He⁺ in an anisotropic trap, m = 2: a two-sided bound from Temple's inequality, and the terms that raise the lower bound

An electron moves at distance r from a charge 2 fixed at the origin, and at distance ρ from the z axis. A harmonic trap centred on the origin has frequency 0.25 along z and 0.8 across. E is the lowest level with angular momentum 2 about the z axis. In atomic units
  H = −∇²/2 + V, with V = −2/r + 8ρ²/25 + z²/32.
The task is to bound E from both sides, without a basis set. Proved bounds are rounded outwards at each step, starting from unrounded values. The window and the final percentages come from the printed energies, and a number after “at most” is rounded up.

The configurations are 0 ≤ ρ ≤ r, and V = −2/r + r²/32 + 231ρ²/800. The lowest state is unique and has no nodes beyond those that its symmetry forces, so it is χ times a function of r and ρ, where χ = (x + iy)². As ∇²χ = 0, ∇²(χf) = χΔf, where Δf = ∇²f + 2∇χ·∇f/χ. Then
  |∇r|² = 1, |∇ρ|² = 1, ∇r·∇ρ = ρ/r, Δr = 6/r, Δρ = 5/ρ.

Let E₁ be the next level among states of this form, or the start of their continuum if there is none. On these states (H − E)(H − E₁) ≥ 0, as no level lies between. For a trial state with mean ⟨H⟩ < E₁ and variance σ² = ⟨H²⟩ − ⟨H⟩², that gives
  ⟨H⟩ − σ²/(E₁ − ⟨H⟩) ≤ E ≤ ⟨H⟩ (Temple's inequality).
E₁ may be replaced by a proved lower bound that is still above ⟨H⟩, but not by a variational estimate, which is too high. So first bound E₁ from below.

Share the kinetic energy between K = −κ∇²/2 − 2/r and L = −η²∇²/2 + 8ρ²/25 + z²/32, with κ + η² = 1.
Take K first. This is hydrogen-like, with levels −2/(κn²), and among all states with this symmetry there is one with n = 3 below those with n = 4. So its two lowest levels are at least K₀ = −2/(9κ) and K₁ = −1/(8κ).
Now take L. This is an oscillator with frequencies 0.8η across the axis and 0.25η along it. So its two lowest levels are at least L₀ = 2.525η and L₁ = 3.025η.
By Weyl's inequality, E₁ is at least K₁ + L₀ and at least K₀ + L₁. Scan η from 0 to 0.95 in steps of 0.05. Some of the results, including the best, are:
  η | K₁ + L₀ | K₀ + L₁
  0 | −0.125 | −0.223
  0.3 | 0.620 | 0.663
  0.6 | 1.319 | 1.467
  0.9 | 1.614 | 1.552
  0.8 | 1.672 | 1.802
The best is η = 0.8, which proves E₁ ≥ 1.802.

So use E₁ ≥ 1.802. Now take ψ = χP exp(−S). For any function g,
  H(χg exp(−S)) = χ(Wg + ∇S·∇g − Δg/2) exp(−S), with W = V + ΔS/2 − |∇S|²/2.
The variance is the mean square of Hψ/ψ − ⟨H⟩, the deviation of the local energy. Each round shows how much of it lies in a few regions, but chooses its term by scanning a fixed list of 16 terms for P and 3 for S, with S limited to three terms in all. A constant in a denominator is tried at two values, and the better is used. Terms are ranked by the lower bound that they give. The best term, one of the next four, the one with the lowest ⟨H⟩ and a few drawn at random are shortlisted and optimized more thoroughly, and the best of them is kept. A large variational calculation, which is no part of the proof, is done first to set the regions and the constants, to measure gains and to judge when to stop.
The tables below are only computed. Those of the shortlists use unrounded values, and leave out near-ties with the best. For each state that is kept, P is optimized again after S is rounded, and ⟨H⟩ and σ² are enclosed by quadrature with rigorous error bounds.

Start with S = 1.83r and P = 1. The local energy is
  W = 3.49/r − 1.67445 + 0.03125r² + 0.28875ρ²,
so its mean and variance follow from those of its terms, which are shown rounded:
  term | mean | covariances with the terms so far
  1/r | 0.61000 | 0.07442
  r² | 4.1805 | −0.6375, 10.61
  ρ² | 3.5833 | −0.5464, 9.095, 8.560
Then ⟨H⟩ ≈ 1.6198 and σ² ≤ 0.555. Temple's correction is at most 0.555/0.182 ≤ 3.05, which proves −1.44 ≤ E ≤ 1.620.

Round 1. Of four regions, which may overlap, those with the most variance are:
  region | probability | share of σ² | mean deviation there
  r < 1.2 | 15% | 43% | 0.8
  ρ < 1 | 12% | 44% | 0.9
  ρ > 2.5 | 14% | 36% | 0.8
With S = αr, some shortlisted terms for P have these values of ∇S·∇g − Δg/2:
  g = r²ρ²: −6r² − 11ρ² + 4αrρ²
  g = 1/(3 + r): 3/(r(3 + r)²) − α/(3 + r)² − 1/(3 + r)³
  g = ρ⁴: 4αρ⁴/r − 16ρ²
With all the parameters optimized again for each shortlisted term:
  term | its coefficient | ⟨H⟩ | σ² | lower bound
  ρ² in S | 0.28 | 1.4927 | 0.0326 | 1.387
  r² in S | 0.34 | 1.5059 | 0.0422 | 1.363
  r² − ρ² in S | no gain (meaning under about 1% of what is left to gain)
  r²ρ² in P | −0.0014 | 1.5789 | 0.413 | −0.27
  1/(3 + r) in P | −3.0 | 1.5414 | 0.194 | 0.798
  ρ⁴ in P | −0.0015 | 1.5785 | 0.414 | −0.27
Keep ρ² in S. Rounded, S = 0.85r + 0.28ρ² and P = 1.
Then ⟨H⟩ ≈ 1.4929 and σ² ≤ 0.0327. Temple's correction is at most 0.0327/0.309 ≤ 0.106, which proves 1.386 ≤ E ≤ 1.493.

Round 2. Of four regions, which may overlap, those with the most variance are:
  region | probability | share of σ² | mean deviation there
  r > 3 | 9% | 51% | 0.36
  ρ < 1 | 9% | 17% | 0.20
  ρ > 2.5 | 8% | 22% | 0.16
With S = αr + βρ², some shortlisted terms for P have these values of ∇S·∇g − Δg/2:
  g = 1/(3 + r): 3/(r(3 + r)²) − α/(3 + r)² − 2βρ²/(r(3 + r)²) − 1/(3 + r)³
  g = 1/(10 + r²): 7/(10 + r²)² − 2αr/(10 + r²)² − 4βρ²/(10 + r²)² − 4r²/(10 + r²)³
  g = ρ⁴/r: −16ρ²/r + 6ρ⁴/r³ + 3αρ⁴/r² + 8βρ⁴/r − 2βρ⁶/r³
With all the parameters optimized again for each shortlisted term:
  term | its coefficient | ⟨H⟩ | σ² | lower bound
  r² in S | 0.14 | 1.468491 | 7.41×10⁻⁴ | 1.46627
  1/(3 + r) in P | −2.4 | 1.475288 | 0.0124 | 1.4375
  1/(10 + r²) in P | −9.0 | 1.468990 | 0.00469 | 1.4549
  ρ⁴/r in P | −0.0095 | 1.489232 | 0.0280 | 1.3996
Keep r² in S. Rounded, S = 0.58r + 0.2ρ² + 0.142r² and P = 1.
Then ⟨H⟩ ≈ 1.468478 and σ² ≤ 7.42×10⁻⁴. Temple's correction is at most 7.42×10⁻⁴/0.333 ≤ 0.00223, which proves 1.46624 ≤ E ≤ 1.46848.

Round 3. Of four regions, which may overlap, those with the most variance are:
  region | probability | share of σ² | mean deviation there
  r > 3 | 4% | 36% | 0.010
  ρ < 1 | 9% | 32% | 0.020
  ρ > 2.5 | 7% | 24% | 0.033
With S = αr + βρ² + γr², some shortlisted terms for P have these values of ∇S·∇g − Δg/2:
  g = rρ⁴: −16rρ² − 7ρ⁴/r + 5αρ⁴ + 8βrρ⁴ + 2βρ⁶/r + 10γrρ⁴
  g = ρ²: −6 + 2αρ²/r + 4βρ² + 4γρ²
With all the parameters optimized again for each shortlisted term:
  term | its coefficient | ⟨H⟩ | σ² | lower bound
  ρ²/(r(3 + r)) in P | 0.17 | 1.4683166 | 3.88×10⁻⁴ | 1.46715
  rρ⁴ in P | −0.00020 | 1.4683703 | 3.99×10⁻⁴ | 1.46717
  ρ²/(10 + r²) in P | 0.65 | 1.4682446 | 6.09×10⁻⁵ | 1.468062
  ρ² in P | 0.077 | 1.4683130 | 2.08×10⁻⁴ | 1.467689
Keep ρ²/(10 + r²) in P. Rounded, S = 0.668r + 0.236ρ² + 0.1135r² and P = 1 + 0.65ρ²/(10 + r²).
Then ⟨H⟩ ≈ 1.4682446 and σ² ≤ 6.12×10⁻⁵. Temple's correction is at most 6.12×10⁻⁵/0.333 ≤ 1.84×10⁻⁴, which proves 1.468060 ≤ E ≤ 1.468245.

Round 4. Of four regions, which may overlap, those with the most variance are:
  region | probability | share of σ² | mean deviation there
  r > 3 | 4% | 34% | −0.003
  ρ < 1 | 9% | 20% | within ±0.0005
  ρ > 2.5 | 7% | 16% | −0.003
With S = αr + βρ² + γr², some shortlisted terms for P have these values of ∇S·∇g − Δg/2:
  g = ρ⁶/r⁵: −30ρ⁴/r⁵ + 30ρ⁶/r⁷ + αρ⁶/r⁶ + 12βρ⁶/r⁵ − 10βρ⁸/r⁷ + 2γρ⁶/r⁵
  g = ρ⁶/r⁴: −30ρ⁴/r⁴ + 26ρ⁶/r⁶ + 2αρ⁶/r⁵ + 12βρ⁶/r⁴ − 8βρ⁸/r⁶ + 4γρ⁶/r⁴
  g = r²ρ²: −6r² − 11ρ² + 4αrρ² + 4βr²ρ² + 4βρ⁴ + 8γr²ρ²
With all the parameters optimized again for each shortlisted term:
  term | its coefficient | ⟨H⟩ | σ² | lower bound
  ρ⁶/r⁵ in P | 0.0057 | 1.4682326 | 3.45×10⁻⁵ | 1.468129
  ρ²/(2 + r²) in P | 0.021 | 1.4682424 | 5.58×10⁻⁵ | 1.468075
  ρ² in P | −0.028 | 1.4682348 | 4.06×10⁻⁵ | 1.468113
  ρ⁶/r⁴ in P | 0.0048 | 1.4682275 | 2.74×10⁻⁵ | 1.468145
  r²ρ² in P | −0.00030 | 1.4682423 | 5.42×10⁻⁵ | 1.468080
Keep ρ⁶/r⁴ in P. Rounded, S = 0.67r + 0.242ρ² + 0.1104r² and P = 1 + 0.65ρ²/(10 + r²) + 0.005ρ⁶/r⁴.
Then ⟨H⟩ ≈ 1.46822734 and σ² ≤ 2.77×10⁻⁵. Temple's correction is at most 2.77×10⁻⁵/0.333 ≤ 8.32×10⁻⁵, which proves 1.4681441 ≤ E ≤ 1.4682274.

Round 5. Of four regions, which may overlap, those with the most variance are:
  region | probability | share of σ² | mean deviation there
  r < 1.2 | 10% | 31% | −0.0021
  r > 3 | 4% | 29% | −0.002
  ρ < 1 | 9% | 39% | 0.002
With S = αr + βρ² + γr², some shortlisted terms for P have these values of ∇S·∇g − Δg/2:
  g = rρ²: −6r − 5ρ²/r + 3αρ² + 4βrρ² + 2βρ⁴/r + 6γrρ²
  g = ρ⁴: −16ρ² + 4αρ⁴/r + 8βρ⁴ + 8γρ⁴
  g = r²: −7 + 2αr + 4βρ² + 4γr²
With all the parameters optimized again for each shortlisted term:
  term | its coefficient | ⟨H⟩ | σ² | lower bound
  ρ² in P | −0.023 | 1.4682259 | 2.34×10⁻⁵ | 1.468156
  rρ² in P | −0.0026 | 1.4682262 | 2.21×10⁻⁵ | 1.468160
  ρ⁴ in P | −0.00010 | 1.4682276 | 2.72×10⁻⁵ | 1.468146
  rρ⁴ in P | −0.000027 | 1.4682275 | 2.65×10⁻⁵ | 1.468148
  ρ²/(r(1 + r)) in P | 0.015 | 1.4682264 | 1.95×10⁻⁵ | 1.468168
  r² in P | 0.0060 | 1.4682275 | 2.70×10⁻⁵ | 1.468146
  ρ²/(2 + r²) in P | 0.020 | 1.4682268 | 2.34×10⁻⁵ | 1.468157
Keep ρ²/(r(1 + r)) in P, although ρ² in P gives a lower ⟨H⟩. Rounded, S = 0.668r + 0.241ρ² + 0.1105r² and P = 1 + 0.61ρ²/(10 + r²) + 0.0047ρ⁶/r⁴ + 0.015ρ²/(r(1 + r)).
Then ⟨H⟩ ≈ 1.46822650 and σ² ≤ 1.96×10⁻⁵. Temple's correction is at most 1.96×10⁻⁵/0.333 ≤ 5.89×10⁻⁵, which proves 1.4681676 ≤ E ≤ 1.4682266.

Round 6. Of four regions, which may overlap, those with the most variance are:
  region | probability | share of σ² | mean deviation there
  r > 3 | 4% | 51% | 0.001
  ρ < 1 | 9% | 19% | −0.0008
  ρ > 2.5 | 7% | 36% | −0.001
With S = αr + βρ² + γr², some shortlisted terms for P have these values of ∇S·∇g − Δg/2:
  g = 1/(3 + r): 3/(r(3 + r)²) − α/(3 + r)² − 2βρ²/(r(3 + r)²) − 2γr/(3 + r)² − 1/(3 + r)³
With all the parameters optimized again for each shortlisted term:
  term | its coefficient | ⟨H⟩ | σ² | lower bound
  ρ²/(2 + r²) in P | −0.0096 | 1.46822632 | 1.92×10⁻⁵ | 1.4681689
  ρ² in P | −0.033 | 1.46822272 | 7.17×10⁻⁶ | 1.4682012
  r²ρ² in P | −0.00041 | 1.46822432 | 1.06×10⁻⁵ | 1.4681926
  1/(3 + r) in P | 0.28 | 1.46822652 | 1.87×10⁻⁵ | 1.4681704
  ρ²/(r(3 + r)) in P | no gain
Keep ρ² in P. Rounded, S = 0.67r + 0.216ρ² + 0.109r² and P = 1 + 0.666ρ²/(10 + r²) + 0.0026ρ⁶/r⁴ + 0.023ρ²/(r(1 + r)) − 0.0322ρ².
Then ⟨H⟩ ≈ 1.46822298 and σ² ≤ 7.32×10⁻⁶. Temple's correction is at most 7.32×10⁻⁶/0.333 ≤ 2.20×10⁻⁵, which proves 1.4682009 ≤ E ≤ 1.4682230.

Round 7. Of four regions, which may overlap, those with the most variance are:
  region | probability | share of σ² | mean deviation there
  r < 1.2 | 10% | 35% | −0.0006
  r > 3 | 4% | 31% | −0.0025
  ρ < 1 | 9% | 42% | 0.0003
With S = αr + βρ² + γr², some shortlisted terms for P have these values of ∇S·∇g − Δg/2:
  g = r³: −12r + 3αr² + 6βrρ² + 6γr³
  g = 1/(10 + r²): 7/(10 + r²)² − 2αr/(10 + r²)² − 4βρ²/(10 + r²)² − 4γr²/(10 + r²)² − 4r²/(10 + r²)³
With all the parameters optimized again for each shortlisted term:
  term | its coefficient | ⟨H⟩ | σ² | lower bound
  ρ²/(r(3 + r)) in P | 0.28 | 1.46822180 | 3.72×10⁻⁶ | 1.4682106
  r³ in P | 0.00059 | 1.46822212 | 6.11×10⁻⁶ | 1.4682038
  ρ²/(2 + r²) in P | 0.035 | 1.46822192 | 4.34×10⁻⁶ | 1.4682089
  1/(3 + r) in P | −0.43 | 1.46822174 | 4.52×10⁻⁶ | 1.4682082
  1/(10 + r²) in P | 1.2 | 1.46822148 | 3.90×10⁻⁶ | 1.4682098
Keep ρ²/(r(3 + r)) in P, although 1/(10 + r²) in P gives a lower ⟨H⟩. Rounded, S = 0.675r + 0.211ρ² + 0.1074r² and P = 1 + 0.534ρ²/(10 + r²) + 0.0025ρ⁶/r⁴ − 0.095ρ²/(r(1 + r)) − 0.0365ρ² + 0.28ρ²/(r(3 + r)).
Then ⟨H⟩ ≈ 1.46822188 and σ² ≤ 3.80×10⁻⁶. Temple's correction is at most 3.80×10⁻⁶/0.333 ≤ 1.15×10⁻⁵, which proves 1.4682103 ≤ E ≤ 1.4682219.
Only seven rounds were planned, so stop here.

The window is 1.2×10⁻⁵ wide. The large variational calculation gives E ≈ 1.4682208 and E₁ ≤ 2.356 (computed). So 91% of the window lies below E, and a better bound on E₁ could cut Temple's correction by at most 63%.